Borromean windows of AAABC and its parts, in Gaussian wells

Particles move in the three-dimensional continuum at zero total momentum, with H = Σkᵢpᵢ² + gΣxᵢⱼ v(rᵢⱼ), p = −i∇ and v(r) = −exp(−r²). Here k = ħ²/2m is 1 for A, 1/10 for B and 1 for C, and x is 0.91 for AA, 1 for AB, 1.3 for AC and 0.8 for BC. Like particles are bosons. For AAA, AAB, AAC, ABC, AAAB, AAAC, AABC and AAABC, numbered as written, bound the critical g above which H has negative spectrum. Which can be bound while none of their parts is?

Bounds are rounded outwards (lower ones down, upper ones up), which can only narrow a proved window. The table's ratios come from the printed bounds, and are also rounded outwards.

Counting nodes at zero energy shows that p² + gv first binds at g₀ ∈ [2.684, 2.6841]. So a pair binds at g₀(kᵢ + kⱼ)/x, which is in [5.898, 5.900] for AA, [2.952, 2.953] for AB, [4.129, 4.130] for AC and [3.690, 3.691] for BC.
If the kinetic energy T is at least Σaᵢⱼpᵢⱼ², with each pᵢⱼ conjugate to rᵢⱼ, then H ≥ 0 for g ≤ g₀ min(a/x). The naive shares (kᵢ + kⱼ)/(number of bodies − 1) drop each pair's overall motion, and Hall and Post's (kᵢ + kⱼ)(mᵢ + mⱼ)/Σm do not. Better still, take a simplex with squared edges Dᵢⱼ, put (Dⱼₗ − Dᵢₗ)/2Dᵢⱼ of each spectator's pₗ into pᵢⱼ, match T whenever pᵢ = −pⱼ and the rest vanish, and tune D until a is nearly proportional to x. Shares and their equations are exact rationals, used unrounded, and decimals of a/x are rounded down. In the other direction, a trial state has negative energy above g = ⟨T⟩/⟨−Σxv⟩.

AAA. For AA, the naive a/x = 1.098 gives 2.947, and Hall and Post's 1.465 gives 3.932. A Gaussian with ⟨r²⟩ ≈ 3.00 has ⟨T⟩ ≤ 3.001 and ⟨Σxv⟩ ≤ −0.5253, so its energy is negative from g = 5.713.

AAB. For AA and AB, the naive a/x = (1.098, 11/20) gives 1.476, and Hall and Post's (0.3663, 1.008) gives only 0.983. Edges D₁₂ = 48 and D₁₃ = 29 give p₁₂ = (p₁ − p₂)/2 and p₁₃ = (p₁ − p₃)/2 − (19/58)p₂. Matching needs
a₁₂ + 1.3698 a₁₃ ≈ 2
(1/4) a₁₂ + 1.0297 a₁₃ ≈ 1.1
so T ≈ 0.8042 p₁₂² + 0.8730 (p₁₃² + p₂₃²). Now a/x ≥ (0.8836, 0.8730), and nothing binds up to 2.343. A Gaussian with ⟨r²⟩ ≈ (4.42, 2.72) has ⟨T⟩ ≤ 1.853 and ⟨Σxv⟩ ≤ −0.5394, so its energy is negative from g = 3.436.

AAC. For AA and AC, the naive a/x = (1.098, 10/13) gives 2.064, and Hall and Post's (1.465, 40/39) gives 2.752. Edges D₁₂ = 24 and D₁₃ = 21 give p₁₂ = (p₁ − p₂)/2 and p₁₃ = (p₁ − p₃)/2 − (1/14)p₂. Matching needs
a₁₂ + (32/49) a₁₃ = 2
(1/4) a₁₂ + (58/49) a₁₃ = 2
so T = (26/25) p₁₂² + (147/100) (p₁₃² + p₂₃²). Now a/x ≥ (8/7, 1.130), and nothing binds up to 3.032. A Gaussian with ⟨r²⟩ ≈ (3.30, 2.91) has ⟨T⟩ ≤ 2.979 and ⟨Σxv⟩ ≤ −0.6738, so its energy is negative from g = 4.422.

ABC. For AB, AC and BC, the naive a/x = (11/20, 10/13, 11/16) gives 1.476, and Hall and Post's (1.008, 10/39, 1.260) gives only 0.688. Edges D₁₂ = 36, D₁₃ = 61 and D₂₃ = 44 give p₁₂ = (p₁ − p₂)/2 − (17/72)p₃, p₁₃ = (p₁ − p₃)/2 + (4/61)p₂ and p₂₃ = (p₂ − p₃)/2 + (25/88)p₁. Matching needs
a₁₂ + 0.1887 a₁₃ + 0.0466 a₂₃ ≈ 1.1
0.5419 a₁₂ + a₁₃ + 0.6148 a₂₃ ≈ 2
0.0696 a₁₂ + 0.3199 a₁₃ + a₂₃ ≈ 1.1
so T ≈ 0.8577 p₁₂² + 1.115 p₁₃² + 0.6836 p₂₃². Now a/x ≥ (0.8577, 0.8576, 0.8545), and nothing binds up to 2.293. A Gaussian with ⟨r²⟩ ≈ (2.52, 3.95, 2.86) has ⟨T⟩ ≤ 1.943 and ⟨Σxv⟩ ≤ −0.5775, so its energy is negative from g = 3.365.

AAAB. For AA and AB, the naive a/x = (0.7326, 11/30) gives 0.984, and Hall and Post's (0.3381, 0.9307) gives only 0.907. Edges D₁₂ = 88 and D₁₄ = 53 give p₁₂ = (p₁ − p₂)/2 and p₁₄ = (p₁ − p₄)/2 − (35/106)(p₂ + p₃). Matching needs
(3/2) a₁₂ + 1.3784 a₁₄ ≈ 2
(1/2) a₁₂ + 1.0577 a₁₄ ≈ 1.1
so T ≈ 0.6676 (p₁₂² + p₁₃² + p₂₃²) + 0.7244 (p₁₄² + p₂₄² + p₃₄²). Now a/x ≥ (0.7336, 0.7243), and nothing binds up to 1.944. A Gaussian with ⟨r²⟩ ≈ (4.14, 2.55) has ⟨T⟩ ≤ 3.009 and ⟨Σxv⟩ ≤ −1.050, so its energy is negative from g = 2.866.

AAAC. For AA and AC, the naive a/x = (0.7326, 20/39) gives 1.376, and Hall and Post's (1.098, 10/13) gives 2.064. Edges D₁₂ = 23 and D₁₄ = 20 give p₁₂ = (p₁ − p₂)/2 and p₁₄ = (p₁ − p₄)/2 − (3/40)(p₂ + p₃). Matching needs
(3/2) a₁₂ + (529/800) a₁₄ = 2
(1/2) a₁₂ + (1089/800) a₁₄ = 2
so T = (1120/1369) (p₁₂² + p₁₃² + p₂₃²) + (1600/1369) (p₁₄² + p₂₄² + p₃₄²). Now a/x ≥ (0.8990, 0.8990), and nothing binds up to 2.412. A Gaussian with ⟨r²⟩ ≈ (3.25, 2.86) has ⟨T⟩ ≤ 4.460 and ⟨Σxv⟩ ≤ −1.271, so its energy is negative from g = 3.510.

AABC. For AA, AB, AC and BC, the naive a/x = (0.7326, 11/30, 20/39, 11/24) gives 0.984, and Hall and Post's (0.3381, 0.9307, 0.2366, 1.163) gives only 0.635. Edges D₁₂ = 88, D₁₃ = 54, D₁₄ = 86 and D₃₄ = 57 give p₁₂ = (p₁ − p₂)/2, p₁₃ = (p₁ − p₃)/2 − (17/54)p₂ − (29/108)p₄, p₁₄ = (p₁ − p₄)/2 − (1/86)p₂ + (3/172)p₃ and p₃₄ = (p₃ − p₄)/2 + (16/57)(p₁ + p₂). Matching needs
a₁₂ + 1.3278 a₁₃ + 0.5235 a₁₄ ≈ 2
(1/4) a₁₂ + 1.0343 a₁₃ + 0.2337 a₁₄ + 0.0481 a₃₄ ≈ 1.1
(1/4) a₁₂ + 0.5928 a₁₃ + 1.2385 a₁₄ + 0.6095 a₃₄ ≈ 2
0.1072 a₁₃ + 0.5355 a₁₄ + a₃₄ ≈ 1.1
so T ≈ 0.6227 p₁₂² + 0.6863 (p₁₃² + p₂₃²) + 0.8901 (p₁₄² + p₂₄²) + 0.5498 p₃₄². Now a/x ≥ (0.6842, 0.6863, 0.6846, 0.6872), and nothing binds up to 1.836. A Gaussian with ⟨r²⟩ ≈ (3.93, 2.48, 3.78, 2.55) has ⟨T⟩ ≤ 3.150 and ⟨Σxv⟩ ≤ −1.169, so its energy is negative from g = 2.695.

AAABC. For AA, AB, AC and BC, the naive a/x = (0.5494, 11/40, 5/13, 11/32) gives 0.738, and Hall and Post's (0.3139, 0.8642, 0.2197, 1.080) gives only 0.589. Edges D₁₂ = 92, D₁₄ = 56, D₁₅ = 87 and D₄₅ = 55 give p₁₂ = (p₁ − p₂)/2, p₁₄ = (p₁ − p₄)/2 − (9/28)(p₂ + p₃) − (2/7)p₅, p₁₅ = (p₁ − p₅)/2 − (5/174)(p₂ + p₃) − (1/174)p₄ and p₄₅ = (p₄ − p₅)/2 + (31/110)(p₁ + p₂ + p₃). Matching needs
(3/2) a₁₂ + 1.3495 a₁₄ + 0.5591 a₁₅ ≈ 2
(1/2) a₁₂ + 1.0638 a₁₄ + 0.2568 a₁₅ + 0.0476 a₄₅ ≈ 1.1
(1/2) a₁₂ + 0.6199 a₁₄ + 1.4442 a₁₅ + 0.6112 a₄₅ ≈ 2
0.1378 a₁₄ + 0.7329 a₁₅ + a₄₅ ≈ 1.1
so T ≈ 0.5276 (p₁₂² + p₁₃² + p₂₃²) + 0.5830 (p₁₄² + p₂₄² + p₃₄²) + 0.7543 (p₁₅² + p₂₅² + p₃₅²) + 0.4669 p₄₅². Now a/x ≥ (0.5797, 0.5830, 0.5802, 0.5835), and nothing binds up to 1.555. A Gaussian with ⟨r²⟩ ≈ (3.86, 2.41, 3.62, 2.35) has ⟨T⟩ ≤ 4.410 and ⟨Σxv⟩ ≤ −1.929, so its energy is negative from g = 2.287.

Sums of correlated Gaussians (their number and time in brackets) give upper bounds. The last column is the critical g relative to the g at which one of the cluster's pairs first binds, so it is at most 1.
cluster | critical g ≥ | ≤, small basis | ≤, large basis | ratio
AAA | 3.932 | 4.688 (8, 0.3 s) | 4.683 (32, 3.3 s) | [0.666, 0.794]
AAB | 2.343 | 2.759 (8, 0.2 s) | 2.744 (32, 1.6 s) | [0.793, 0.930]
AAC | 3.032 | 3.617 (8, 0.2 s) | 3.601 (32, 1.6 s) | [0.734, 0.873]
ABC | 2.293 | 2.765 (8, 0.2 s) | 2.736 (32, 0.9 s) | [0.776, 0.927]
AAAB | 1.944 | 2.449 (6, 0.4 s) | 2.433 (28, 5.8 s) | [0.658, 0.825]
AAAC | 2.412 | 3.050 (6, 0.4 s) | 3.033 (28, 5.8 s) | [0.584, 0.735]
AABC | 1.836 | 2.331 (10, 0.3 s) | 2.316 (48, 6.3 s) | [0.621, 0.785]
AAABC | 1.555 | 2.038 (6, 0.5 s) | 2.021 (28, 12 s) | [0.526, 0.685]
AAA is bound with no bound part for 4.683 < g ≤ 5.898. AAB is bound with no bound part for 2.744 < g ≤ 2.952. AAC is bound with no bound part for 3.601 < g ≤ 4.129. ABC is bound with no bound part for 2.736 < g ≤ 2.952. AAAB has negative spectrum before any pair does, but AAB is only excluded up to 2.343, so which of them binds first is undecided. AAAC has negative spectrum before any pair does, but AAC is only excluded up to 3.032, so which of them binds first is undecided. AABC has negative spectrum before any pair does, but ABC is only excluded up to 2.293, so which of them binds first is undecided. AAABC has negative spectrum before any pair does, but AABC is only excluded up to 1.836, so which of them binds first is undecided.